# A lower bound that keeps the on-site repulsion, by freezing one spin at a time: one C–H σ bond and one Zn–C σ bond of dimethylzinc

Dimethylzinc (C₂H₆Zn, SMILES C[Zn]C, with its heavy atoms numbered from the left). Bond lengths in Å: Zn–C3 2.04; C3–H7 1.09. We keep 4 electrons in 4 atom-centred combinations of RHF/def2-SVP orbitals, and freeze the other 44. They are 1 = sp(C3→H7), 2 = s(H7), 3 = sp(Zn→C3), 4 = sp(C3→Zn). Only the Coulomb integrals (pp|qq) and the larger exchange integrals (pq|pq) are kept, and the mean field of the others is included in h.

H = Σ h_pq E_pq + ½ Σ (pq|rs) (E_pq E_rs − δ_qr E_ps), where E_pq = a†_p↑ a_q↑ + a†_p↓ a_q↓. It is defined by these rounded integrals, in units of 10 millihartree, with h_pq = h_qp and (pq|rs) = (qp|rs) = (rs|pq). Any others are zero.
h11 = −188, h22 = −146, h33 = −102, h44 = −182, h12 = −40, h13 = −2, h14 = −7, h23 = −10, h24 = −1, h34 = −26
(11|11) = 78, (11|22) = 49, (11|33) = 30, (11|44) = 61, (22|22) = 80, (22|33) = 23, (22|44) = 36, (33|33) = 38, (33|44) = 36, (44|44) = 71
(14|14) = 6

Proved bounds are rounded outwards, gaps and percentages come from the printed bounds, and a number after “at most” is rounded up. Means, estimates and other approximate numbers below are rounded one at a time, so a list of them can miss its exact total in the last digit, and one that shows as zero may just be small.

The aim is to bound the lowest energy E of 4 electrons from below, by an argument whose matrices have only one row for each orbital. Write n1 = E_11, T12 = E_12 + E_21 and so on, and |A|² = A†A.

## A trial state

For an upper bound use a Gutzwiller state ψ. Start from the determinant with these molecular orbitals, given as unnormalized combinations of orbitals 1 to 4:
two electrons in each of (20, 16, 1, 0) and (0, 0, 3, 5)
Expand it in occupations of the original orbitals, and multiply each term by g_p for every doubly occupied p, with g = (0.75, 0.95, 1, 0.7).
Summing exactly over its 25 determinants gives, for the occupations and the main hops,
⟨n1⟩ ≈ 1.09, ⟨n2⟩ ≈ 0.91, ⟨n3⟩ ≈ 0.73, ⟨n4⟩ ≈ 1.27, ⟨T12⟩ ≈ 1.96, ⟨T14⟩ ≈ −0.06, ⟨T23⟩ ≈ 0.07, ⟨T34⟩ ≈ 1.90
The one-electron part of H has the mean −771.319 and the repulsion 271.408, both rounded up, so E ≤ −499.91.

## Dropping the fluctuations

Measure the charges from round values near their means, δn = n − (1.1, 0.9, 0.7, 1.3), and let W = ½ Σ (pp|qq) δn_p δn_q, summed over all p and q. Each exchange integral contributes ½ (pq|pq)(T_pq² − n_p − n_q) to H. Centre its square in the same way, and let
X = 3(T14 + 0.1)²
Then
H − W − X = −397.135 + 0.2 n1 + 2.8 n2 + 6.1 n3 − 3.5 n4 − 40 T12 − 2 T13 − 7.6 T14 − 10 T23 − T24 − 26 T34
Call the matrix of this one-electron operator F. Its eigenvalues, rounded down and checked exactly, are −44.02, −19.75, 24.62 and 44.73. The Coulomb matrix (pp|qq) is positive definite, so dropping W and X and filling the lowest levels gives Onsager's bound, E ≥ −397.135 − 2·44.02 − 2·19.75 = −524.675.

That is about 24.77 below the upper bound, and ⟨W⟩ in ψ accounts for 19.69 of it, because hopping keeps the charges fluctuating:
⟨δn1²⟩ ≈ 0.41, ⟨δn2²⟩ ≈ 0.41, ⟨δn3²⟩ ≈ 0.39, ⟨δn4²⟩ ≈ 0.39

## How much on-site repulsion can be kept

The next argument can handle on-site terms ½ u_p δn_p², so take as much of them out of W as leaves the rest a sum of squares. Then Σ u_p c_p² can't exceed Σ (pp|qq) c_p c_q for any charges c that add up to zero. The tightest limits from moving one charge between two orbitals, along with the tightest for each orbital, are
u1 + u2 ≤ 60, u1 + u3 ≤ 56, u1 + u4 ≤ 27, u3 + u4 ≤ 37
W is smallest on a pattern of charges near c = (−3, 1, −2, 4), which gives the limit 9 u1 + u2 + 4 u3 + 16 u4 ≤ 292.
Each unit of u_p gains about ½ ⟨δn_p²⟩, and the estimates here use unrounded values. Equal values can go up to about 9.7, for an estimated gain of 7.8. By this estimate, it is better to spend where the fluctuation is largest for its coefficient in these limits. Within the limits from every possible c, we maximize a weighted sum of the √(u_p + ū), where ū is the limit for equal values. We try weighting by the fluctuations, and then by how fast each u_p raises the next argument's bound, and keep the u with the higher bound. Tuning numerically gives
u = (8, 31, 17, 3), with an estimated gain of 12.0.
With these values, the rest of W is smallest on a pattern of charges near c = (−1, 1, −1, 1), which gives the limit u1 + u2 + u3 + u4 ≤ 61.
The δn add up to zero, so eliminate δn4 from W′ = W − ½ Σ u_p δn_p² and complete the square in each of the others in turn. The weights are about 8.0, 10 and 0.59, all positive, so W′ ≥ 0, and dropping it leaves a Hubbard model.

## Freezing one spin at a time

Let z_p = n_p − 1 and s_pσ = 2 a†_pσ a_pσ − 1, which is ±1. Then ½ u_p z_p² = Δ_p (1 + s_p↑ s_p↓), with Δ = u/4. Following Langer and Mattis, give half of this interaction to each spin. The up electrons then move in a potential ±Δ_p that the down electrons set:
K↑ = Σ M_pq (a†_p↑ a_q↑ − ½ δ_pq), with M_pq = f_pq + δ_pq Δ_p s_p↓,
and likewise for K↓. Off the diagonal, f = F. On it, f_pp = F_pp − u_p z̄_p − μ − v_p, where z̄ = z − δn is roughly the mean of z, and μ is a chemical potential, which is tuned, and usually puts zero between the filled and empty eigenvalues of f, or near a half-filled one. The terms v_p z_p are held back to cancel ones that the squares will produce, so v is adjusted to match those, both before and after the squares are rounded. Take
Δ = (2, 7.75, 4.25, 0.75)
z̄ = (0.1, −0.1, −0.3, 0.3)
μ = 2
v = (−0.1, 0.5, 1, −0.2)
Then f has the diagonal (−2.5, 3.4, 8.2, −6.2). The constant gains tr F + Σ Δ + ½ Σ u z̄² + μ Σ z, and becomes −397.135 + 5.6 + 14.75 + 1.095 = −375.69. So
H ≥ K↑ + K↓ − 375.69 − 0.1 z1 + 0.5 z2 + z3 − 0.2 z4

For two vectors χ and φ, let C = Σ χ_p a_p↑ and B = Σ (Mφ)_p a_p↑. The s_p↓ commute with every a_q↑, so B†B + BB† is just |Mφ|², and the terms with six fermion operators cancel between these two squares:
|wC + B|² + |wC† − B†|² = w² |χ|² + |Mφ|² + w ([C†, B] + [B†, C])
If the χ and φ run over dual bases, the commutators add up to 4K↑. Since s² = 1, |Mφ|² = φ·Qφ + 2 Σ Δ_p φ_p (fφ)_p s_p↓, where Q = f² + Δ². So, dividing by 4w and adding the two spins,
K↑ + K↓ ≥ −Σ (w |χ|² + φ·Qφ/w)/2 − Σ r_p z_p, with r_p = Δ_p Σ φ_p (fφ)_p/w,
where the unlabelled sums run over the basis, and each member has its own w > 0. Call the first sum the cost. The lower triangle of Q, rounded, is
1: 1672
2: −8, 1773
3: 586, −10, 865
4: 158, 567, −27, 774

## Choosing the basis

The simplest choice makes χ = φ each orbital in turn, with w = √Q_pp. The cost is then about 40.9 + 42.1 + 29.4 + 27.8 = 140.2, which would give about −515.9 if the terms in z still cancelled. That wastes the off-diagonal part of Q. Replacing the basis vector φ⁽ᵏ⁾ by φ⁽ᵏ⁾ − x φ⁽ʲ⁾, and χ⁽ʲ⁾ by χ⁽ʲ⁾ + x χ⁽ᵏ⁾, keeps the bases dual. To second order it is best at x = Q_jk/(w_j (w_j + w_k)), where it gains Q_jk²/(2 w_j w_k (w_j + w_k)). These are the pairs with a Q_jk that is not rounded to zero, or the twelve largest if there are more, worked out from the unrounded Q.

| j, k | x | estimated gain |
| --- | --- | --- |
| 1, 2 | 0.00 | 0.00 |
| 1, 3 | 0.20 | 2.03 |
| 1, 4 | 0.06 | 0.16 |
| 2, 3 | 0.00 | 0.00 |
| 2, 4 | 0.19 | 1.96 |
| 3, 4 | −0.02 | 0.01 |

No basis can bring the cost below the trace of √Q, which is about 135.6. That is reached when Σ w χχᵀ = √Q, so take the χ from completing squares in √Q, which to first order gives the x above. We choose the basis before the last adjustment of v, and so with a Q slightly different from the one shown. The dual vectors φ form a triangular matrix. Round it to one decimal, move entries below its diagonal by 0.1 where that lowers the cost, and drop those that gain almost nothing. The χ are then the exact duals of the φ, and are shown rounded. Each w is near √(φ·Qφ/|χ|²), and each cost (w |χ|² + φ·Qφ/w)/2 is rounded up.

| φ | χ | φ·Qφ | w | cost |
| --- | --- | --- | --- | --- |
| (1, 0, 0, 0) | (1, 0, 0.2, 0.08) | 1672 | 40 | 41.83 |
| (0, 1, 0, 0) | (0, 1, 0, 0.2) | 1772.6 | 41 | 42.94 |
| (−0.2, 0, 1, 0) | (0, 0, 1, −0.1) | 697.7 | 26 | 26.55 |
| (−0.1, −0.2, 0.1, 1) | (0, 0, 0, 1) | 594.7 | 24 | 24.39 |

They give r ≈ (−0.106, 0.557, 0.999, −0.245). Since |z_p| ≤ 1, what is left of Σ (v_p − r_p) z_p is at least −0.11. Hence
E ≥ −375.69 − 41.83 − 42.94 − 26.55 − 24.39 − 0.11 = −511.51
which closes 53% of the gap between Onsager's bound and the upper bound.

## Where the slack is

The lower bound is at most 11.60 below the upper bound. Evaluating each nonnegative part in ψ shows where that slack lies.

| part | slack |
| --- | --- |
| W′, the repulsion that was dropped | 7.69 |
| X, the exchange squares | 2.93 |
| the squares of the first row | 0.32 |
| the squares of the second row | 0.06 |
| the squares of the third row | 0.16 |
| the squares of the fourth row | 0.28 |
| rounding, and the leftover terms in z | 0.14 |
| rounding of the total and of the rows above | 0.02 |

## Result

So −511.51 ≤ E ≤ −499.91 is proved for this Hamiltonian. The window is 11.60 wide (about 116 millihartree). Diagonalizing in floating point gives E ≈ −500.26, which isn't part of the proof.

# The same method for one C–H σ bond and one Zn–C σ bond of dimethylzinc with its C3–H9 bond stretched to 1.25 Å

Dimethylzinc (C₂H₆Zn, SMILES C[Zn]C, with its heavy atoms numbered from the left), with its C3–H9 bond stretched from 1.09 to 1.25 Å. Bond lengths in Å: Zn–C3 2.04; C3–H7 1.09. We keep 4 electrons in 4 atom-centred combinations of RHF/def2-SVP orbitals, and freeze the other 44. They are 1 = sp(C3→H7), 2 = s(H7), 3 = sp(Zn→C3), 4 = sp(C3→Zn). Only the Coulomb integrals (pp|qq) and the larger exchange integrals (pq|pq) are kept, and the mean field of the others is included in h.

H = Σ h_pq E_pq + ½ Σ (pq|rs) (E_pq E_rs − δ_qr E_ps), where E_pq = a†_p↑ a_q↑ + a†_p↓ a_q↓. It is defined by these rounded integrals, in units of 10 millihartree, with h_pq = h_qp and (pq|rs) = (qp|rs) = (rs|pq). Any others are zero.
h11 = −188, h22 = −146, h33 = −99, h44 = −179, h12 = −40, h13 = −2, h14 = −8, h23 = −10, h24 = −1, h34 = −29
(11|11) = 78, (11|22) = 50, (11|33) = 31, (11|44) = 59, (22|22) = 80, (22|33) = 24, (22|44) = 36, (33|33) = 38, (33|44) = 36, (44|44) = 70
(14|14) = 6

The aim is to bound the lowest energy E of 4 electrons from below, by an argument whose matrices have only one row for each orbital.

## A trial state

For an upper bound use a Gutzwiller state ψ. Start from the determinant with these molecular orbitals, given as unnormalized combinations of orbitals 1 to 4:
two electrons in each of (20, 16, 1, 0) and (0, 0, 3, 5)
Expand it in occupations of the original orbitals, and multiply each term by g_p for every doubly occupied p, with g = (0.75, 0.9, 1, 0.75).
Summing exactly over its 25 determinants gives, for the occupations and the main hops,
⟨n1⟩ ≈ 1.10, ⟨n2⟩ ≈ 0.89, ⟨n3⟩ ≈ 0.70, ⟨n4⟩ ≈ 1.31, ⟨T12⟩ ≈ 1.95, ⟨T14⟩ ≈ −0.06, ⟨T23⟩ ≈ 0.08, ⟨T34⟩ ≈ 1.88
The one-electron part of H has the mean −773.872 and the repulsion 273.122, both rounded up, so E ≤ −500.75.

## Dropping the fluctuations

Measure the charges from round values near their means, δn = n − (1.1, 0.9, 0.7, 1.3), and let W = ½ Σ (pp|qq) δn_p δn_q, summed over all p and q. Each exchange integral contributes ½ (pq|pq)(T_pq² − n_p − n_q) to H. Centre its square in the same way, and let
X = 3(T14 + 0.1)²
Then
H − W − X = −395.82 − 0.8 n1 + 4.6 n2 + 11.1 n3 − 3.5 n4 − 40 T12 − 2 T13 − 8.6 T14 − 10 T23 − T24 − 29 T34
Its eigenvalues, rounded down and checked exactly, are −44.39, −19.99, 29.03 and 46.73. The Coulomb matrix (pp|qq) is positive definite, so dropping W and X and filling the lowest levels gives Onsager's bound, E ≥ −395.82 − 2·44.39 − 2·19.99 = −524.58.

That is about 23.83 below the upper bound, and ⟨W⟩ in ψ accounts for 18.76 of it, because hopping keeps the charges fluctuating:
⟨δn1²⟩ ≈ 0.40, ⟨δn2²⟩ ≈ 0.40, ⟨δn3²⟩ ≈ 0.40, ⟨δn4²⟩ ≈ 0.40

## How much on-site repulsion can be kept

The next argument can handle on-site terms ½ u_p δn_p², so take as much of them out of W as leaves the rest a sum of squares. Then Σ u_p c_p² can't exceed Σ (pp|qq) c_p c_q for any charges c that add up to zero. The tightest limits from moving one charge between two orbitals, along with the tightest for each orbital, are
u1 + u2 ≤ 58, u1 + u3 ≤ 54, u1 + u4 ≤ 30, u3 + u4 ≤ 36
W is smallest on a pattern of charges near c = (−3, 1, −2, 4), which gives the limit 9 u1 + u2 + 4 u3 + 16 u4 ≤ 326.
Equal values can go up to about 10.8, for an estimated gain of 8.6. Tuning numerically gives
u = (10, 28, 17, 4), with an estimated gain of 11.8.
With these values, the rest of W is smallest on a pattern of charges near c = (−1, 1, −1, 1), which gives the limit u1 + u2 + u3 + u4 ≤ 62.
The δn add up to zero, so eliminate δn4 from W′ = W − ½ Σ u_p δn_p² and complete the square in each of the others in turn. The weights are about 8.0, 9.2 and 0.96, all positive, so W′ ≥ 0, and dropping it leaves a Hubbard model.

## Freezing one spin at a time

Take
Δ = (2.5, 7, 4.25, 1)
z̄ = (0.1, −0.1, −0.3, 0.3)
μ = 2
v = (−0.2, 0.7, 1.4, −0.3)
Then f has the diagonal (−3.6, 4.7, 12.8, −6.4). The constant gains tr F + Σ Δ + ½ Σ u z̄² + μ Σ z, and becomes −395.82 + 11.4 + 14.75 + 1.135 = −368.535. So
H ≥ K↑ + K↓ − 368.535 − 0.2 z1 + 0.7 z2 + 1.4 z3 − 0.3 z4

The lower triangle of Q, rounded, is
1: 1697
2: −15, 1772
3: 631, −66, 1127
4: 184, 636, −158, 958

## Choosing the basis

The simplest choice makes χ = φ each orbital in turn, with w = √Q_pp. The cost is then about 41.2 + 42.1 + 33.6 + 31.0 = 147.9, which would give about −516.4 if the terms in z still cancelled. That wastes the off-diagonal part of Q. These are the pairs with a Q_jk that is not rounded to zero, or the twelve largest if there are more, worked out from the unrounded Q.

| j, k | x | estimated gain |
| --- | --- | --- |
| 1, 2 | 0.00 | 0.00 |
| 1, 3 | 0.20 | 1.93 |
| 1, 4 | 0.06 | 0.18 |
| 2, 3 | −0.02 | 0.02 |
| 2, 4 | 0.21 | 2.12 |
| 3, 4 | −0.07 | 0.19 |

No basis can bring the cost below the trace of √Q, which is about 142.8. That is reached when Σ w χχᵀ = √Q, so take the χ from completing squares in √Q, which to first order gives the x above.

| φ | χ | φ·Qφ | w | cost |
| --- | --- | --- | --- | --- |
| (1, 0, 0, 0) | (1, 0, 0.2, 0.08) | 1697 | 40 | 42.15 |
| (0, 1, 0, 0) | (0, 1, 0, 0.2) | 1772.1 | 41 | 42.94 |
| (−0.2, 0, 1, 0) | (0, 0, 1, −0.1) | 942.4 | 31 | 30.86 |
| (−0.1, −0.2, 0.1, 1) | (0, 0, 0, 1) | 724 | 27 | 26.91 |

They give r ≈ (−0.20, 0.75, 1.41, −0.31). Since |z_p| ≤ 1, what is left of Σ (v_p − r_p) z_p is at least −0.07. Hence
E ≥ −368.535 − 42.15 − 42.94 − 30.86 − 26.91 − 0.07 = −511.465
which closes 55% of the gap between Onsager's bound and the upper bound.

## Where the slack is

The lower bound is at most 10.72 below the upper bound.

| part | slack |
| --- | --- |
| W′, the repulsion that was dropped | 6.99 |
| X, the exchange squares | 2.91 |
| the squares of the first row | 0.39 |
| the squares of the second row | 0.05 |
| the squares of the third row | 0.09 |
| the squares of the fourth row | 0.18 |
| rounding, and the leftover terms in z | 0.11 |

## Result

So, rounding outwards, −511.47 ≤ E ≤ −500.75 is proved for this Hamiltonian. The window is 10.72 wide (about 107 millihartree). Diagonalizing in floating point gives E ≈ −501.03, which isn't part of the proof.

# The same method for H₇⁻ on a cubic lattice with spacing 1.50 Å

H₇⁻, on the sites (0,0,0), (0,1,0), (1,0,0), (1,1,0), (2,1,0), (3,1,0), (3,1,1) of a cubic lattice with spacing 1.50 Å. We keep all 8 electrons, in 7 atom-centred combinations of RHF/STO-6G orbitals. They are 1 = s(H1), 2 = s(H2), 3 = s(H3), 4 = s(H4), 5 = s(H5), 6 = s(H6), 7 = s(H7). Only the Coulomb integrals (pp|qq) are kept, and the mean field of the others is included in h.

H = Σ h_pq E_pq + ½ Σ (pq|rs) (E_pq E_rs − δ_qr E_ps), where E_pq = a†_p↑ a_q↑ + a†_p↓ a_q↓. It is defined by these rounded integrals, in units of 10 millihartree, with h_pq = h_qp and (pq|rs) = (qp|rs) = (rs|pq). Any others are zero.
h11 = −175, h22 = −178, h33 = −192, h44 = −205, h55 = −197, h66 = −170, h77 = −156, h12 = −13, h13 = −12, h15 = 1, h24 = −13, h25 = 2, h34 = −12, h35 = −3, h45 = −13, h46 = 2, h56 = −13, h57 = −3, h67 = −12
(11|11) = 81, (11|22) = 34, (11|33) = 34, (11|44) = 24, (11|55) = 16, (11|66) = 11, (11|77) = 11, (22|22) = 81, (22|33) = 24, (22|44) = 34, (22|55) = 18, (22|66) = 12, (22|77) = 11, (33|33) = 81, (33|44) = 34, (33|55) = 25, (33|66) = 16, (33|77) = 14, (44|44) = 83, (44|55) = 34, (44|66) = 18, (44|77) = 16, (55|55) = 82, (55|66) = 34, (55|77) = 25, (66|66) = 81, (66|77) = 34, (77|77) = 80

The aim is to bound the lowest energy E of 8 electrons from below, by an argument whose matrices have only one row for each orbital.

## A trial state

For an upper bound use a Gutzwiller state ψ. Start from the determinant with these molecular orbitals, given as unnormalized combinations of orbitals 1 to 7:
two electrons in each of (1, 0, −1, −3, 1, 10, 20), (−5, −1, 4, 11, 20, 5, −2), (16, 0, 20, 0, 0, 0, −1) and (4, 20, −3, 10, −2, −2, 2)
Expand it in occupations of the original orbitals, and multiply each term by g_p for every doubly occupied p, with g = (0.55, 0.45, 0.4, 0.6, 0.45, 0.7, 0.25).
Summing exactly over its 1156 determinants gives, for the occupations and the main hops,
⟨n1⟩ ≈ 1.13, ⟨n2⟩ ≈ 1.33, ⟨n3⟩ ≈ 1.14, ⟨n4⟩ ≈ 1.09, ⟨n5⟩ ≈ 1.22, ⟨n6⟩ ≈ 1.02, ⟨n7⟩ ≈ 1.08, ⟨T12⟩ ≈ 0.57, ⟨T13⟩ ≈ 1.39, ⟨T24⟩ ≈ 1.25, ⟨T34⟩ ≈ 0.07, ⟨T45⟩ ≈ 1.15, ⟨T56⟩ ≈ 0.74, ⟨T67⟩ ≈ 1.33
The one-electron part of H has the mean −1541.83 and the repulsion 723.75, both rounded up, so E ≤ −818.08.

## Dropping the fluctuations

Measure the charges from round values near their means, δn = n − (1.1, 1.3, 1.2, 1.1, 1.2, 1, 1.1), and let W = ½ Σ (pp|qq) δn_p δn_q, summed over all p and q. Then
H − W = −1002.265 + 27.3 n1 + 36.1 n2 + 32.1 n3 + 32.6 n4 + 30.3 n5 + 15.4 n6 + 16.8 n7 − 13 T12 − 12 T13 + T15 − 13 T24 + 2 T25 − 12 T34 − 3 T35 − 13 T45 + 2 T46 − 13 T56 − 3 T57 − 12 T67
Its eigenvalues, rounded down and checked exactly, are −1.22, 5.84, 21.15, 27.79, 33.83, 43.67 and 59.5. The Coulomb matrix (pp|qq) is positive definite, so dropping W and filling the lowest levels gives Onsager's bound, E ≥ −1002.265 − 2·1.22 + 2·5.84 + 2·21.15 + 2·27.79 = −895.145.

That is about 77.07 below the upper bound, and ⟨W⟩ in ψ accounts for 47.38 of it, because hopping keeps the charges fluctuating:
⟨δn1²⟩ ≈ 0.26, ⟨δn2²⟩ ≈ 0.29, ⟨δn3²⟩ ≈ 0.24, ⟨δn4²⟩ ≈ 0.31, ⟨δn5²⟩ ≈ 0.29, ⟨δn6²⟩ ≈ 0.24, ⟨δn7²⟩ ≈ 0.17

## How much on-site repulsion can be kept

The next argument can handle on-site terms ½ u_p δn_p², so take as much of them out of W as leaves the rest a sum of squares. Then Σ u_p c_p² can't exceed Σ (pp|qq) c_p c_q for any charges c that add up to zero. The tightest limits from moving one charge between two orbitals, along with the tightest for each orbital, are
u1 + u2 ≤ 94, u1 + u3 ≤ 94, u2 + u4 ≤ 96, u3 + u4 ≤ 96, u5 + u6 ≤ 95, u6 + u7 ≤ 93
W is smallest on a pattern of charges near c = (3, −3, −3, 4, −2, 1, 0), which gives the limit 9 u1 + 9 u2 + 9 u3 + 16 u4 + 4 u5 + u6 ≤ 1762.
Equal values can go up to about 36.6, for an estimated gain of 33.2. Tuning numerically gives
u = (32, 43, 44, 26, 47, 33, 56), with an estimated gain of 35.6.
With these values, the rest of W is smallest on a pattern of charges near c = (1, −1, 0, 2, −3, 3, −2), which gives the limit u1 + u2 + 4 u4 + 9 u5 + 9 u6 + 4 u7 ≤ 1139.
The δn add up to zero, so eliminate δn7 from W′ = W − ½ Σ u_p δn_p² and complete the square in each of the others in turn. The weights are about 26, 7.3, 5.8, 1.9, 0.85 and 0.45, all positive, so W′ ≥ 0, and dropping it leaves a Hubbard model.

## Freezing one spin at a time

Take
Δ = (8, 10.75, 11, 6.5, 11.75, 8.25, 14)
z̄ = (0.1, 0.3, 0.2, 0.1, 0.2, 0, 0.1)
μ = 29
v = (−1.3, −2.2, −1.9, 0.3, −1.6, −2.8, −5.7)
Then f has the diagonal (−3.6, −3.6, −3.8, 0.7, −6.5, −10.8, −12.1). The constant gains tr F + Σ Δ + ½ Σ u z̄² + μ Σ z, and becomes −1002.265 + 190.6 + 70.25 + 4.325 + 29 = −708.09. So
H ≥ K↑ + K↓ − 708.09 − 1.3 z1 − 2.2 z2 − 1.9 z3 + 0.3 z4 − 1.6 z5 − 2.8 z6 − 5.7 z7

The lower triangle of Q, rounded, is
1: 391
2: 96, 471
3: 86, 306, 432
4: 300, 12, 76, 529
5: 0, 136, 175, 59, 541
6: −13, −52, 15, 149, 235, 502
7: −3, −6, 9, 15, 212, 314, 495

## Choosing the basis

The simplest choice makes χ = φ each orbital in turn, with w = √Q_pp. The cost is then about 19.8 + 21.7 + 20.8 + 23.0 + 23.3 + 22.4 + 22.3 = 153.3, which would give about −861.4 if the terms in z still cancelled. That wastes the off-diagonal part of Q. These are the pairs with a Q_jk that is not rounded to zero, or the twelve largest if there are more, worked out from the unrounded Q.

| j, k | x | estimated gain |
| --- | --- | --- |
| 1, 2 | 0.12 | 0.26 |
| 1, 3 | 0.11 | 0.22 |
| 1, 4 | 0.35 | 2.31 |
| 2, 3 | 0.33 | 2.44 |
| 2, 5 | 0.14 | 0.41 |
| 3, 4 | 0.08 | 0.14 |
| 3, 5 | 0.19 | 0.72 |
| 4, 5 | 0.06 | 0.07 |
| 4, 6 | 0.14 | 0.47 |
| 5, 6 | 0.22 | 1.16 |
| 5, 7 | 0.20 | 0.95 |
| 6, 7 | 0.31 | 2.21 |

No basis can bring the cost below the trace of √Q, which is about 140.7. That is reached when Σ w χχᵀ = √Q, so take the χ from completing squares in √Q, which to first order gives the x above.

| φ | χ | φ·Qφ | w | cost |
| --- | --- | --- | --- | --- |
| (1, 0, 0, 0, 0, 0, 0) | (1, 0.1, 0.04, 0.394, −0.043, −0.04, 0.04) | 391 | 18 | 21.41 |
| (−0.1, 1, 0, 0, 0, 0, 0) | (0, 1, 0.4, −0.06, 0.174, −0.077, −0.007) | 455.3 | 19 | 23.39 |
| (0, −0.4, 1, 0, 0, 0, 0) | (0, 0, 1, 0.1, 0.21, 0.06, 0.04) | 263 | 16 | 16.7 |
| (−0.4, 0.1, −0.1, 1, 0, 0, 0) | (0, 0, 0, 1, 0.1, 0.22, 0) | 340.5 | 18 | 18.99 |
| (0.1, −0.1, −0.2, −0.1, 1, 0, 0) | (0, 0, 0, 0, 1, 0.2, 0.18) | 467.7 | 21 | 22.4 |
| (0.1, 0.1, 0, −0.2, −0.2, 1, 0) | (0, 0, 0, 0, 0, 1, 0.4) | 375.4 | 18 | 20.87 |
| (−0.1, 0, 0, 0.1, −0.1, −0.4, 1) | (0, 0, 0, 0, 0, 0, 1) | 299 | 17 | 17.3 |

They give r ≈ (−1.236, −2.264, −1.961, 0.300, −1.581, −2.742, −5.765). Since |z_p| ≤ 1, what is left of Σ (v_p − r_p) z_p is at least −0.34. Hence
E ≥ −708.09 − 21.41 − 23.39 − 16.7 − 18.99 − 22.4 − 20.87 − 17.3 − 0.34 = −849.49
which closes 59% of the gap between Onsager's bound and the upper bound.

## Where the slack is

The lower bound is at most 31.41 below the upper bound.

| part | slack |
| --- | --- |
| W′, the repulsion that was dropped | 11.78 |
| the squares of the first row | 1.48 |
| the squares of the second row | 2.62 |
| the squares of the third row | 3.71 |
| the squares of the fourth row | 2.87 |
| the squares of the fifth row | 2.76 |
| the squares of the sixth row | 2.69 |
| the squares of the seventh row | 3.09 |
| rounding, and the leftover terms in z | 0.40 |
| rounding of the total and of the rows above | 0.01 |

## Result

So −849.49 ≤ E ≤ −818.08 is proved for this Hamiltonian. The window is 31.41 wide (about 314 millihartree). Diagonalizing in floating point gives E ≈ −821.06, which isn't part of the proof.